When does the finite-range well r²(1 − r⁴) first bind in the s wave? Pointwise and averaged bounds

Take H = −∇² − g v(r) (ħ = 1, mass ½) in the continuum in three dimensions, with v(r) = r²(1 − r⁴) for r < 1 and v = 0 beyond. Bound states with ℓ = 0 appear at g = g₁, g₂, …. Write the radial function at zero energy as f, and bound g₁ by iterating from f₀ = 1 − r/2. Compare the start 1 − r⁴/5, and the case of ℓ = 1.

Bounds are rounded outwards (lower ones down, upper ones up), and Temple's parameter ρ is rounded down. Errors and gaps come from the printed numbers.

Let h = Gf be the bounded solution of −h″ − 2h′/r = v f on r ≤ 1 with h′(1) = −h(1), which joins on to the radial function 1/r outside. G has a positive kernel and eigenvalues 1/gⱼ, so g₁ lies between the extremes of f/Gf for any positive f (Collatz–Wielandt). Put fₙ₊₁ = Gfₙ.

v f₀ = r² − r³/2 − r⁶ + r⁷/2
f₁ = 29/360 − r⁴/20 + r⁵/60 + r⁸/72 − r⁹/180
f₀/f₁ has an interior minimum just above 8.93 at r ≈ 0.83, and has its maximum 1/(29/360) = 360/29 ≈ 12.414 at r = 0.
v f₁ = 29r²/360 − 47r⁶/360 + r⁷/60 + 23r¹⁰/360 − r¹¹/45 − r¹⁴/72 + r¹⁵/180
f₂ = 6679/763776 − 29r⁴/7200 + 47r⁸/25920 − r⁹/5400 − 23r¹²/56160 + r¹³/8190 + r¹⁶/19584 − r¹⁷/55080
f₁/f₂ has its minimum (1/18)/(38159/6265350) = 348075/38159 ≈ 9.1217 at r = 1, and has its maximum (29/360)/(6679/763776) = 307632/33395 ≈ 9.2119 at r = 0.

G is symmetric, so aᵢ₊ⱼ = ∫₀¹ r² v fᵢ fⱼ dr depends only on i + j, and each aₖ/aₖ₊₁ is a Rayleigh quotient above g₁.
a₀ = 1/5 − 1/6 + 1/28 − 1/9 + 1/10 − 1/44 = 122/3465 ≈ 0.03520924
a₁ = 2518297/654729075 ≈ 0.003846319, a₀/a₁ = 23052510/2518297 ≈ 9.154008
a₂ ≈ 0.00042073979, a₁/a₂ ≈ 9.141800
a₃ ≈ 0.000046027338, a₂/a₃ ≈ 9.141085
a₄ ≈ 5.0352423×10⁻⁶, a₃/a₄ ≈ 9.141037

Temple's inequality needs a number ρ ≤ g₂. Here Tr G = ∫₀¹ r v dr = 1/8 = 0.125, so g₁ ≤ a₁/a₂ ≤ 9.142 gives g₂ ≥ 1/(1/8 − 1/9.142) ≥ 64. With ρ = 64, g₁ ≥ (ρaₖ₊₁ − aₖ)/(ρaₖ₊₂ − aₖ₊₁) if the numerator is positive, and k = 0 gives about 0.210955/0.0230810. The row for fₙ gives the extremes of fₙ₋₁/fₙ, and then Temple's lower and Rayleigh's upper bound from the unrounded moments up to a₂ₙ, each pair with its relative gap.

iterate | least ratio | greatest | gap/g₁ | Temple | Rayleigh | gap/g₁
f₁ | 8.93 | 12.42 | 38% | 9.1397 | 9.14181 | 0.023%
f₂ | 9.121 | 9.212 | 1.0% | 9.1410294 | 9.1410374 | 0.000088%

A validated node count gives 9.141033822 < g₁ < 9.141033823, and g₂ ≈ 129.8. Measured from the middle of that interval, the last step divided the least ratio's error by 11 and Rayleigh's by 220. Knowing g₂ ≥ 129 would raise Temple's bound at f₂ to 9.141033723, and cut its error from 0.000048% to 1.1×10⁻⁶%.

Starting instead from f₀ = 1 − r⁴/5:
v f₀ = r² − 6r⁶/5 + r¹⁰/5
f₁ = 7/60 − r⁴/20 + r⁸/60 − r¹²/780
f₀/f₁ has its minimum 1/(7/60) = 60/7 ≈ 8.5714 at r = 0, and has its maximum (4/5)/(16/195) = 39/4 = 9.75 at r = 1. Indeed f₀ − (60/7)f₁ = r⁴(104 − 65r⁴ + 5r⁸)/455 ≥ 0.
v f₁ = 7r²/60 − r⁶/6 + r¹⁰/15 − 7r¹⁴/390 + r¹⁸/780
f₂ = 1201/93600 − 7r⁴/1200 + r⁸/432 − r¹²/2340 + 7r¹⁶/106080 − r²⁰/327600
f₁/f₂ has its minimum (7/60)/(1201/93600) = 10920/1201 ≈ 9.0924 at r = 0, and has its maximum (16/195)/(9344/1044225) = 5355/584 ≈ 9.1695 at r = 1.
a₀ = 1/5 − 7/45 + 11/325 − 1/425 = 3776/49725 ≈ 0.07593766
a₁ = 7/300 − 19/900 + 1/130 − 61/33150 + 19/81900 − 1/97500 = 24064/2900625 ≈ 0.008296143, a₀/a₁ = 10325/1128 ≈ 9.153369
a₂ ≈ 0.0009074905, a₁/a₂ = 5262543/575654 ≈ 9.141851
So a₁/a₂ gives g₁ ≤ 9.14186, an error of 0.0090% instead of 0.0085%, and f₁/f₂ lies between 9.092 and 9.170, a gap of 0.85% instead of 1.0%.

For ℓ = 1, the radial function is r f, −h″ − 4h′/r = v f with h′(1) = −3h(1), and aᵢ₊ⱼ = ∫₀¹ r⁴ v fᵢ fⱼ dr. From f₀ = 1 − 3r/4:
v f₀ = r² − 3r³/4 − r⁶ + 3r⁷/4
f₁ = 7/360 − r⁴/28 + 3r⁵/160 + r⁸/88 − r⁹/144
f₀/f₁ has an interior minimum just above 32.99 at r ≈ 0.70, and has its maximum 1/(7/360) = 360/7 ≈ 51.429 at r = 0.
v f₁ = 7r²/360 − 139r⁶/2520 + 3r⁷/160 + 29r¹⁰/616 − 37r¹¹/1440 − r¹⁴/88 + r¹⁵/144
f₂ = 3691/6534528 − r⁴/1440 + 139r⁸/221760 − r⁹/5760 − 29r¹²/110880 + 37r¹³/299520 + r¹⁶/26752 − r¹⁷/48960
f₁/f₂ has an interior minimum just above 33.88 at r ≈ 0.69, and has its maximum (7/360)/(3691/6534528) = 1905904/55365 ≈ 34.424 at r = 0.
a₀ = 1/7 − 3/16 + 1/16 − 1/11 + 1/8 − 9/208 = 139/16016 ≈ 0.008678821
a₁ = 63395/248312064 ≈ 0.0002553037, a₀/a₁ = 2155056/63395 ≈ 33.99410
a₂ ≈ 7.5176485×10⁻⁶, a₁/a₂ ≈ 33.96059
a₃ ≈ 2.2137883×10⁻⁷, a₂/a₃ ≈ 33.95830
a₄ ≈ 6.5191686×10⁻⁹, a₃/a₄ ≈ 33.95814
Tr G = 1/24 ≈ 0.041667 and g₁ ≤ a₁/a₂ ≤ 33.97 allow ρ = 81.7. Temple's quotient at f₂ is about 0.00001056900/(3.112372×10⁻⁷), so the moments give 33.95802 ≤ g₁ ≤ 33.958138, while f₁/f₂ lies between 33.880 and 34.43. These gaps are 0.00035% and 1.6% of the node count's g₁ ≈ 33.9581.